Cutting a 12-site piece of the triangular lattice into fragments: lower bounds in the Hubbard model

The sites, with one orbital each, lie on a triangular grid:

     1
   2   3   4       5
 6       7   8   9  10
  11          12

The 16 nearest-neighbour bonds are 1–2–3–4, 7–8–9–10, 1–3, 2–6, 3–7, 4–7, 4–8, 5–9, 5–10, 6–11, 8–12 and 9–12. The Hamiltonian is H = −t Σ hᵢⱼ + U Σ nᵢ↑nᵢ↓, where hᵢⱼ = Σσ (c†ᵢσ cⱼσ + h.c.) hops along a bond. Here t = 1 and U = 6, so energies are in units of t.

We bound E₀, the lowest energy of this finite lattice model with 10 electrons, using interacting pieces of at most five sites.

Bounds are rounded outwards (lower ones down, upper ones up, after a tiny safety margin that can shift even round values), unless marked “about”. Gaps and percentages come from the printed numbers.

From above, the best determinant found, which breaks spin symmetry with |n↑ − n↓| up to 0.94, gives −7.762 and a Lanczos vector of spin 0 over 627,264 determinants gives E₀ ≤ −10.311, with a hopping energy of −13.7. For a lower bound, put xᵢ = nᵢ − 1 and qᵢ = xᵢ²/2. Since Σxᵢ = −2, the on-site terms equal 6Σqᵢ − 6, and any multiple μ(Σxᵢ + 2) can be subtracted. If H is cut into pieces, E₀ is at least the sum of their lowest eigenvalues, each taken over all electron numbers N and spins S (Anderson's bound).

Start with the bonds. Each term is shared equally among those of the 16 pieces that contain it. Here μ = −3.6, which leaves a constant of 1.2. Like pieces share a row.

piece | how many | N, S | energy ≥
−h₁₂ + 3q₁ + 2q₂ + 1.8x₁ + 1.2x₂ | 2 | 1, 1/2 | −1.252
−h₁₃ + 3q₁ + 1.5q₃ + 1.8x₁ + 0.9x₃ | 5 | 2, 0 | −1.232
−h₂₃ + 2q₂ + 1.5q₃ + 1.2x₂ + 0.9x₃ | 5 | 2, 0 | −1.317
−h₄₇ + 2(q₄ + q₇) + 1.2(x₄ + x₇) | 1 | 2, 0 | −1.237
−h₅,₁₀ + 3(q₅ + q₁₀) + 1.8(x₅ + x₁₀) | 1 | 1, 1/2 | −1.301
−h₆,₁₁ + 3q₆ + 6q₁₁ + 1.8x₆ + 3.6x₁₁ | 1 | 1, 1/2 | −1.462
−h₈₉ + 1.5(q₈ + q₉) + 0.9(x₈ + x₉) | 1 | 2, 0 | −1.387

So E₀ ≥ 1.2 − 2×1.252 − 5×1.232 − 5×1.317 − 1.237 − 1.301 − 1.462 − 1.387 = −19.436. The pieces' ground states disagree: ⟨q₁⟩ is 0.144 in {1, 3} but 0.262 in {1, 2} (the symmetry-averaged trial state has 0.129). Moving a little of a term to the piece where it contributes the higher energy raises the sum.

The next table tunes the shares, then adds a free-electron piece that spans the whole graph (its minimum is −Σ|one-electron levels|), and then lets overlapping pieces trade terms Sᵢ·Sⱼ, xᵢxⱼ and longer hops that cancel in the sum. Each entry has its own tuned μ. A piece that lies inside a larger one is dropped.

pieces | how many | sites in each | equal | tuned | free piece | trades | gap/hopping energy | seconds
bonds | 16 | 2 | −19.34 | −19.03 | −14.20 | −14.20 | 28% | 1.0
stars (a site and its neighbours) | 6 | 3–5 | −11.96 | −10.96 | −10.96 | −10.84 | 3.9% | 2.7
connected triples | 22 | 3 | −15.23 | −12.68 | −12.09 | −12.00 | 12% | 2.5
connected sets of four | 30 | 4 | −14.13 | −11.15 | −11.15 | −11.04 | 5.3% | 9.2

For the stars, the three steps remove 61%, 0% and 7% of the equal shares' gap. Without the free piece, the tuned bonds do worse than simply dropping U, which gives about −17.50.

Here is a whole certificate on the stars, with the shares from the column “tuned” rounded. Here μ = −1.19, which leaves a constant of −3.62. A piece's slack is its mean in the trial state less its bound.

piece | copies | N, S | energy ≥ | slack
−0.14h₁₂ − 0.58h₁₃ − 0.4h₂₃ − 0.3(h₃₄ + h₃₇) − 0.07h₄₇ + 2.03q₁ + 0.6q₂ + 3.01q₃ + 0.56(q₄ + q₇) + 0.47x₁ + 0.04x₂ + 0.99x₃ + 0.33(x₄ + x₇) | 1 | 4, 0 | −1.027 | 0.079
−0.86h₁₂ − 0.42h₁₃ − 0.6h₂₃ − 0.47h₂₆ + 3.97q₁ + 4.97q₂ + 1.32q₃ + 0.98q₆ + 0.72x₁ + 0.96x₂ + 0.06x₃ + 0.16x₆ | 1 | 4, 0 | −0.952 | 0.086
−0.53h₂₆ − h₆,₁₁ + 0.43q₂ + 5.02q₆ + 6q₁₁ + 0.19x₂ + 1.03x₆ + 1.19x₁₁ | 1 | 2, 0 | −0.811 | 0.043
−0.7(h₃₄ + h₃₇) − 0.8h₄₇ − 0.58(h₄₈ + h₇₈) + 1.67q₃ + 4.58(q₄ + q₇) + 0.97q₈ + 0.14x₃ + 0.4(x₄ + x₇) − 0.02x₈ | 1 | 3, 1/2 | −1.259 | 0.267
−0.13h₄₇ − 0.42(h₄₈ + h₇₈) − 0.6h₈₉ − 0.89h₈,₁₂ − 0.16h₉,₁₂ + 0.86(q₄ + q₇) + 4.52q₈ + 0.33q₉ + 3.3q₁₂ + 0.46(x₄ + x₇) + 1.31x₈ − 0.01x₉ + 0.69x₁₂ | 1 | 4, 1 | −1.466 | 0.128
−(h₅₉ + h₅,₁₀ + h₉,₁₀) − 0.4h₈₉ − 0.11h₈,₁₂ − 0.84h₉,₁₂ + 6(q₅ + q₁₀) + 0.51q₈ + 5.67q₉ + 2.7q₁₂ + 1.19(x₅ + x₁₀) − 0.1x₈ + 1.2x₉ + 0.5x₁₂ | 1 | 4, 0 | −1.824 | 0.045

So E₀ ≥ −3.62 − 1.027 − 0.952 − 0.811 − 1.259 − 1.466 − 1.824 = −10.959. The slacks add up to 0.648, which is this certificate's gap, and 41% of that lies in the piece on {3, 4, 7, 8}. The best entry in the table of all the cuts gives −10.84 ≤ E₀ ≤ −10.311.